BC₄²⁸⁺ as an even chain of five: a lower bound from the local energy, built term by term

An electron moves around these fixed nuclei, with positions (x, y, z) in bohr:
  1: charge 5 at (0, 0, −0.612)
  2: charge 6 at (0, 0, −0.332)
  3: charge 6 at (0, 0, −0.052)
  4: charge 6 at (0, 0, 0.228)
  5: charge 6 at (0, 0, 0.508)
E is the ground-state energy. In atomic units, without the constant repulsion between the nuclei, H = −∇²/2 + V, where V is the sum over the nuclei of −(charge)/(distance from the nucleus). Write Δ for ∇².
A variational calculation with many Gaussians gives E ≈ −82.25 (computed). The task is to prove a lower bound without a basis set.

Terms that are alike share a coefficient, and are written as sums:
  Σ is over all the nuclei
  Σ_A is over nucleus 1
  Σ_B is over nucleus 2
  Σ_C is over nucleus 3
  Σ_D is over nucleus 4
  Σ_F is over nucleus 5
  Σ_K is over the pair (1, 2), 0.28 apart
  Σ_L is over the pair (2, 3), 0.28 apart
  Σ_M is over the pair (3, 4), 0.28 apart
  Σ_N is over the pair (4, 5), 0.28 apart
Inside a sum, a is the electron's distance from the first nucleus and b from the second. So |∇a| = 1 and Δa = 2/a, and c = ∇a·∇b is the cosine of the angle between the directions to the two nuclei. Also r² = x² + y² + z².

The local energy of φ = exp(−S) is
  W = Hφ/φ = V + ΔS/2 − |∇S|²/2.
For any state ψ, integration by parts gives ⟨ψ|H − W|ψ⟩ = ∫|∇ψ − ψ∇φ/φ|²/2 ≥ 0, so E ≥ inf W (Barta's inequality). Here S must be finite inside the region. It may have cusps, but no kink across a surface, which would add a delta function to W. W is concave in the coefficients of S, so optimizing them is a convex problem with one constraint for each configuration, and only a few constraints are active. Adding a multiple of f to S changes W at the rate Δf/2 − ∇S·∇f. It can raise the best bound by at most its coefficient times the sum of these rates, weighted by the active constraints' Lagrange multipliers. Limits are for ε → 0⁺. Where W diverges, the constraint is that its leading coefficient is not negative, and the rates are those of that coefficient. The rates use the printed coefficients. Multipliers and optimized values are only computed. The multipliers add up to 1, apart from those where W diverges, and negligible ones are left out. “Proved” means that W ≥ the bound was verified for all configurations by interval arithmetic on boxes, with 1/r as a coordinate far away, and with each pole bounded through its coefficient. Proved bounds are rounded down, and the gaps and their percentages come from the bounds and E as printed.

Start with S = α Σ_A(a) + β Σ_B(a) + γ Σ_C(a) + δ Σ_D(a) + η Σ_F(a), a product of orbitals on all the nuclei. W's poles at the nuclei must not be negative, so α ≥ 5, β ≥ 6, γ ≥ 6, δ ≥ 6 and η ≥ 6. But far away all the ∇a are parallel, so |∇S|² tends to at least 841, and the best bound is only −841/2. S needs each cusp only near its own nucleus.

Each new term comes from a scan of simple ones, with additive constants sized from the variational calculation. Every candidate in turn is added, with all the coefficients roughly optimized, and one is picked by how close its bound comes to the computed E, with a penalty for a long formula. The other candidates shown are sampled afterwards, favouring those that gain, but leaving out any that beat it or nearly tie. Pairs of the candidates shown are tried too, though some may be skipped. A pair is kept only if it looks clearly better than those tried that include the term picked and have no tiny coefficient. The search also tries dropping a term that it added earlier. These tries are reported only when they are adopted.

Round 1. About 410 candidates are tried for a term ζf, including these:
  f = Σ_L((a − b)⁴), Δf = Σ_L(8(a − b)³/a − 8(a − b)³/b + 24(1 − c)(a − b)²).
  f = Σ_F(a²/(0.2 + a)), Δf = Σ_F(6/(0.2 + a) − 6a/(0.2 + a)² + 2a²/(0.2 + a)³).
  f = ln(Σ(exp(−8a))), for which, with m for the sum, ∇m = Σ((−8 exp(−8a))∇a), Δm = Σ((64 − 16/a) exp(−8a)) and Δf = Δm/m − |∇m|²/m².
  f = Σ_C(a²/(0.5 + a)), Δf = Σ_C(6/(0.5 + a) − 6a/(0.5 + a)² + 2a²/(0.5 + a)³).
  f = Σ_N(ln(a² + b²)), Δf = Σ_N(12/(a² + b²) − 4a²/(a² + b²)² − 4b²/(a² + b²)² − 8abc/(a² + b²)²).
With all the coefficients optimized again:
  f | best ζ | bound
  Σ_L((a − b)⁴) | −61 | −227.3
  Σ_F(a²/(0.2 + a)) | no gain (meaning under about 1% of what is left to gain)
  ln(Σ(exp(−8a))) | −0.84 | −85.2
  Σ_C(a²/(0.5 + a)) | −27 | −103.2
  Σ_N(ln(a² + b²)) | no gain
Keep ln(Σ(exp(−8a))), so that S = α Σ_A(a) + β Σ_B(a) + γ Σ_C(a) + δ Σ_D(a) + η Σ_F(a) + ζ ln(Σ(exp(−8a))).
With ζ = −0.84, η = 1, δ = 1.2, γ = 0.6, β = 1.4 and α = 0.63, E ≥ −85.4 is proved, which leaves a gap of 3.2 to the computed E.
At the optimum, the active constraints are:
  (1) (0.095, 0, 0.053), 0.14 from nucleus 3: multiplier 0.5
  (2) (0.06, 0, −0.14), 0.11 from nucleus 3: multiplier 0.19
  (3) (0, 0, 0.67), 0.16 from nucleus 5: multiplier 0.15
  (4) (0, 0, −0.41), 0.078 from nucleus 2: multiplier 0.11
  (5) (0, 0, 0.31), 0.082 from nucleus 4: multiplier 0.05

Round 2. About 360 candidates are tried for a term κf, including these:
  f = Σ_A(a²/(0.2 + a)), Δf = Σ_A(6/(0.2 + a) − 6a/(0.2 + a)² + 2a²/(0.2 + a)³).
  f = ln(Σ_A(exp(−12a)) + Σ_B(exp(−12a)) + 30 Σ_C(exp(−12a)) + Σ_D(exp(−12a)) + Σ_F(exp(−12a))).
  f = ln(Σ_A(exp(−5a)) + Σ_B(exp(−5a)) + 5 Σ_C(exp(−5a)) + Σ_D(exp(−5a)) + Σ_F(exp(−5a))).
  f = Σ_A(a²/(0.5 + a)), Δf = Σ_A(6/(0.5 + a) − 6a/(0.5 + a)² + 2a²/(0.5 + a)³).
With all the coefficients optimized again:
  f | rates at (1), (2), (3), (4), (5) | weighted sum | best κ | bound
  Σ_A(a²/(0.2 + a)) | −0.474, 3.91, −10.6, 9.57, −4.77 | −0.27 | −1.1 | −85.03
  ln(Σ_A(exp(−12a)) + Σ_B(exp(−12a)) + 30 Σ_C(exp(−12a)) + Σ_D(exp(−12a)) + Σ_F(exp(−12a))) | −27, −57, 68, 3.4, −0.89 | −14 | −0.13 | −84.26
  ln(Σ_A(exp(−5a)) + Σ_B(exp(−5a)) + 5 Σ_C(exp(−5a)) + Σ_D(exp(−5a)) + Σ_F(exp(−5a))) | −7.9, −19, 35, −4.2, −6.0 | −3.1 | −0.66 | −83.97
  Σ_A(a²/(0.5 + a)) | −0.31, 3.3, −9.9, 6.6, −4.3 | −0.50 | −0.62 | −84.99
Keep ln(Σ_A(exp(−5a)) + Σ_B(exp(−5a)) + 5 Σ_C(exp(−5a)) + Σ_D(exp(−5a)) + Σ_F(exp(−5a))), so that S = α Σ_A(a) + β Σ_B(a) + γ Σ_C(a) + δ Σ_D(a) + η Σ_F(a) + ζ ln(Σ(exp(−8a))) + κ ln(Σ_A(exp(−5a)) + Σ_B(exp(−5a)) + 5 Σ_C(exp(−5a)) + Σ_D(exp(−5a)) + Σ_F(exp(−5a))).
With κ = −0.7, ζ = −0.59, η = 1.5, δ = 0.86, γ = −0.93, β = 1.2 and α = 0.89, E ≥ −84.06 is proved, which leaves a gap of 1.8.
At the optimum, the active constraints are:
  (1) (0.13, 0, −0.14), 0.16 from nucleus 3: multiplier 0.49
  (2) (0.094, 0, 0.248), 0.096 from nucleus 4: multiplier 0.35
  (3) (0, 0, 0.75), 0.24 from nucleus 5: multiplier 0.06
  (4) (0.07, 0, 0.08), 0.15 from nucleus 3: multiplier 0.05
  (5) (0.09, 0, −0.38), 0.10 from nucleus 2: multiplier 0.05
  (6) (ε, 0, −0.052), on nucleus 3: εW → γ − 6.47ζ − 4.45κ − 6 (to three digits), multiplier 0.92

Round 3. About 350 candidates are tried for a term νf, including these:
  f = 1/(0.03 + r²), Δf = 8r²/(0.03 + r²)³ − 6/(0.03 + r²)².
  f = Σ_M(b/(0.05 + a)), Δf = Σ_M(2/(b(0.05 + a)) − 2b/(a(0.05 + a)²) − 2c/(0.05 + a)² + 2b/(0.05 + a)³).
  f = ln(Σ_A(exp(−12a)) + Σ_B(exp(−12a)) + Σ_C(exp(−12a)) + Σ_D(exp(−12a)) + 5 Σ_F(exp(−12a))).
  f = Σ_N((a − b)³), Δf = Σ_N(−6a²/b + 30a + 6b²/a − 30b − 12ac + 12bc).
  f = Σ_M(ln(0.1 + ab)), Δf = Σ_M(2a/(b(0.1 + ab)) + 2b/(a(0.1 + ab)) + 2c/(0.1 + ab) − a²/(0.1 + ab)² − b²/(0.1 + ab)² − 2abc/(0.1 + ab)²).
  f = ln(Σ(a)), for which, with m for the sum, ∇m = Σ((1)∇a), Δm = Σ(2/a) and Δf = Δm/m − |∇m|²/m².
  f = Σ_C(1/(0.01 + a²)), Δf = Σ_C(8a²/(0.01 + a²)³ − 6/(0.01 + a²)²).
With all the coefficients optimized again:
  f | rates at (1), (2), (3), (4), (5), (6) | weighted sum | best ν | bound
  1/(0.03 + r²) | 320, 220, 52, −680, 140, 0 | 210 | 0.00022 | −83.95
  Σ_M(b/(0.05 + a)) | 19, 8.0, −4.5, 48, 6.1, −110 | −87 | −0.0018 | −83.91
  ln(Σ_A(exp(−12a)) + Σ_B(exp(−12a)) + Σ_C(exp(−12a)) + Σ_D(exp(−12a)) + 5 Σ_F(exp(−12a))) | 26, −4.9, 91, 7.1, −7.7, −11 | 6.3 | 0.073 | −83.74
  Σ_N((a − b)³) | 0.033, −0.94, −0.52, 0.52, 0.054, 0 | −0.32 | −0.96 | −83.80
  Σ_M(ln(0.1 + ab)) | −1.7, 6.9, −27, 6.1, −11, 2.8 | 2.3 | 0.028 | −83.94
  ln(Σ(a)) | −0.0307, 0.172, −13.2, 6.34, −1.79, 0.595 | 0.028 | no gain
  Σ_C(1/(0.01 + a²)) | 1500, 270, 46, 600, 290, 0 | 880 | 0.00011 | −83.91
Keep ln(Σ_A(exp(−12a)) + Σ_B(exp(−12a)) + Σ_C(exp(−12a)) + Σ_D(exp(−12a)) + 5 Σ_F(exp(−12a))), so that S = α Σ_A(a) + β Σ_B(a) + γ Σ_C(a) + δ Σ_D(a) + η Σ_F(a) + ζ ln(Σ(exp(−8a))) + κ ln(Σ_A(exp(−5a)) + Σ_B(exp(−5a)) + 5 Σ_C(exp(−5a)) + Σ_D(exp(−5a)) + Σ_F(exp(−5a))) + ν ln(Σ_A(exp(−12a)) + Σ_B(exp(−12a)) + Σ_C(exp(−12a)) + Σ_D(exp(−12a)) + 5 Σ_F(exp(−12a))).
With ν = 0.07, κ = −0.6, ζ = −0.73, η = 1.4, δ = 0.76, γ = −0.6, β = 1.2 and α = 0.85, E ≥ −83.78 is proved, which leaves a gap of 1.5.

Round 4. About 350 candidates are tried for a term τf, including these:
  f = ln(Σ_A(exp(−12a)) + Σ_B(exp(−12a)) + 0.1 Σ_C(exp(−12a)) + Σ_D(exp(−12a)) + Σ_F(exp(−12a))).
  f = ln(Σ_A(exp(−8a)) + Σ_B(exp(−8a)) + Σ_C(exp(−8a)) + 0.03 Σ_D(exp(−8a)) + Σ_F(exp(−8a))).
  f = Σ_M(1/(a² + b²)), Δf = Σ_M(−12/(a² + b²)² + 8a²/(a² + b²)³ + 8b²/(a² + b²)³ + 16abc/(a² + b²)³).
  f = Σ_N(1/(0.1 + ab)), Δf = Σ_N(−2a/(b(0.1 + ab)²) − 2b/(a(0.1 + ab)²) − 2c/(0.1 + ab)² + 2a²/(0.1 + ab)³ + 2b²/(0.1 + ab)³ + 4abc/(0.1 + ab)³).
  f = ln(Σ_A(exp(−8a)) + Σ_B(exp(−8a)) + Σ_C(exp(−8a)) + Σ_D(exp(−8a)) + 0.2 Σ_F(exp(−8a))).
  f = ln(Σ_A(exp(−8a)) + Σ_B(exp(−8a)) + Σ_C(exp(−8a)) + 0.1 Σ_D(exp(−8a)) + Σ_F(exp(−8a))).
  f = Σ_K((a − b)³), Δf = Σ_K(−6a²/b + 30a + 6b²/a − 30b − 12ac + 12bc).
With all the coefficients optimized again:
  f | best τ | bound
  ln(Σ_A(exp(−12a)) + Σ_B(exp(−12a)) + 0.1 Σ_C(exp(−12a)) + Σ_D(exp(−12a)) + Σ_F(exp(−12a))) | 0.013 | −83.60
  ln(Σ_A(exp(−8a)) + Σ_B(exp(−8a)) + Σ_C(exp(−8a)) + 0.03 Σ_D(exp(−8a)) + Σ_F(exp(−8a))) | 0.025 | −83.63
  Σ_M(1/(a² + b²)) | 0.00020 | −83.70
  Σ_N(1/(0.1 + ab)) | 0.0079 | −83.71
  ln(Σ_A(exp(−8a)) + Σ_B(exp(−8a)) + Σ_C(exp(−8a)) + Σ_D(exp(−8a)) + 0.2 Σ_F(exp(−8a))) | −0.20 | −83.55
  ln(Σ_A(exp(−8a)) + Σ_B(exp(−8a)) + Σ_C(exp(−8a)) + 0.1 Σ_D(exp(−8a)) + Σ_F(exp(−8a))) | 0.031 | −83.63
  Σ_K((a − b)³) | 1.9 | −83.67
Keep ln(Σ_A(exp(−8a)) + Σ_B(exp(−8a)) + Σ_C(exp(−8a)) + Σ_D(exp(−8a)) + 0.2 Σ_F(exp(−8a))), so that S = α Σ_A(a) + β Σ_B(a) + γ Σ_C(a) + δ Σ_D(a) + η Σ_F(a) + ζ ln(Σ(exp(−8a))) + κ ln(Σ_A(exp(−5a)) + Σ_B(exp(−5a)) + 5 Σ_C(exp(−5a)) + Σ_D(exp(−5a)) + Σ_F(exp(−5a))) + ν ln(Σ_A(exp(−12a)) + Σ_B(exp(−12a)) + Σ_C(exp(−12a)) + Σ_D(exp(−12a)) + 5 Σ_F(exp(−12a))) + τ ln(Σ_A(exp(−8a)) + Σ_B(exp(−8a)) + Σ_C(exp(−8a)) + Σ_D(exp(−8a)) + 0.2 Σ_F(exp(−8a))).
With τ = −0.2, ν = 0.06, κ = −0.7, ζ = −0.48, η = 1.4, δ = 0.74, γ = −0.86, β = 1.1 and α = 0.94, E ≥ −83.61 is proved, which leaves a gap of 1.4.
At the optimum, the active constraints with the largest multipliers, apart from those where W diverges, are:
  (1) (0.11, 0, −0.09), 0.12 from nucleus 3: multiplier 0.26
  (2) (0.18, 0, 0.3), 0.19 from nucleus 4: multiplier 0.2
  (3) (0.05, 0, 0.08), 0.14 from nucleus 3: multiplier 0.19
  (4) (0.08, 0, −0.37), 0.089 from nucleus 2: multiplier 0.18

Round 5. About 330 candidates are tried for a term ξf, including these:
  f = ln(0.03 Σ_A(exp(−6a)) + Σ_B(exp(−6a)) + Σ_C(exp(−6a)) + Σ_D(exp(−6a)) + Σ_F(exp(−6a))).
  f = Σ_F(a²/(0.2 + a)).
  f = Σ_F(1/(0.03 + a²)), Δf = Σ_F(8a²/(0.03 + a²)³ − 6/(0.03 + a²)²).
  f = Σ_K((a − b)²), Δf = Σ_K(12 − 4a/b − 4b/a − 4c).
  f = ln(Σ_A(exp(−3a)) + 5 Σ_B(exp(−3a)) + Σ_C(exp(−3a)) + Σ_D(exp(−3a)) + Σ_F(exp(−3a))).
  f = Σ_L(ln(a + b)), Δf = Σ_L(2/(a(a + b)) + 2/(b(a + b)) − 2(1 + c)/(a + b)²).
With all the coefficients optimized again:
  f | best ξ | bound
  ln(0.03 Σ_A(exp(−6a)) + Σ_B(exp(−6a)) + Σ_C(exp(−6a)) + Σ_D(exp(−6a)) + Σ_F(exp(−6a))) | −0.30 | −83.40
  Σ_F(a²/(0.2 + a)) | 1.5 | −83.33
  Σ_F(1/(0.03 + a²)) | 0.0065 | −83.23
  Σ_K((a − b)²) | 1.2 | −83.33
  ln(Σ_A(exp(−3a)) + 5 Σ_B(exp(−3a)) + Σ_C(exp(−3a)) + Σ_D(exp(−3a)) + Σ_F(exp(−3a))) | −0.16 | −83.53
  Σ_L(ln(a + b)) | −0.023 | −83.53
Keep Σ_F(1/(0.03 + a²)), so that S = α Σ_A(a) + β Σ_B(a) + γ Σ_C(a) + δ Σ_D(a) + η Σ_F(a) + ζ ln(Σ(exp(−8a))) + κ ln(Σ_A(exp(−5a)) + Σ_B(exp(−5a)) + 5 Σ_C(exp(−5a)) + Σ_D(exp(−5a)) + Σ_F(exp(−5a))) + ν ln(Σ_A(exp(−12a)) + Σ_B(exp(−12a)) + Σ_C(exp(−12a)) + Σ_D(exp(−12a)) + 5 Σ_F(exp(−12a))) + τ ln(Σ_A(exp(−8a)) + Σ_B(exp(−8a)) + Σ_C(exp(−8a)) + Σ_D(exp(−8a)) + 0.2 Σ_F(exp(−8a))) + ξ Σ_F(1/(0.03 + a²)).
With ξ = 0.007, τ = −0.3, ν = 0.05, κ = −0.82, ζ = −0.331, η = 1.6, δ = 0.73, γ = −1.193, β = 1 and α = 1.19, E ≥ −83.28 is proved, which leaves a gap of 1.0.

In all, S = 1.19 Σ_A(a) + Σ_B(a) − 1.193 Σ_C(a) + 0.73 Σ_D(a) + 1.6 Σ_F(a) − 0.331 ln(Σ(exp(−8a))) − 0.82 ln(Σ_A(exp(−5a)) + Σ_B(exp(−5a)) + 5 Σ_C(exp(−5a)) + Σ_D(exp(−5a)) + Σ_F(exp(−5a))) + 0.05 ln(Σ_A(exp(−12a)) + Σ_B(exp(−12a)) + Σ_C(exp(−12a)) + Σ_D(exp(−12a)) + 5 Σ_F(exp(−12a))) − 0.3 ln(Σ_A(exp(−8a)) + Σ_B(exp(−8a)) + Σ_C(exp(−8a)) + Σ_D(exp(−8a)) + 0.2 Σ_F(exp(−8a))) + 0.007 Σ_F(1/(0.03 + a²))
gives E ≥ −83.28. The gap is 1.3% of the binding energy, −E.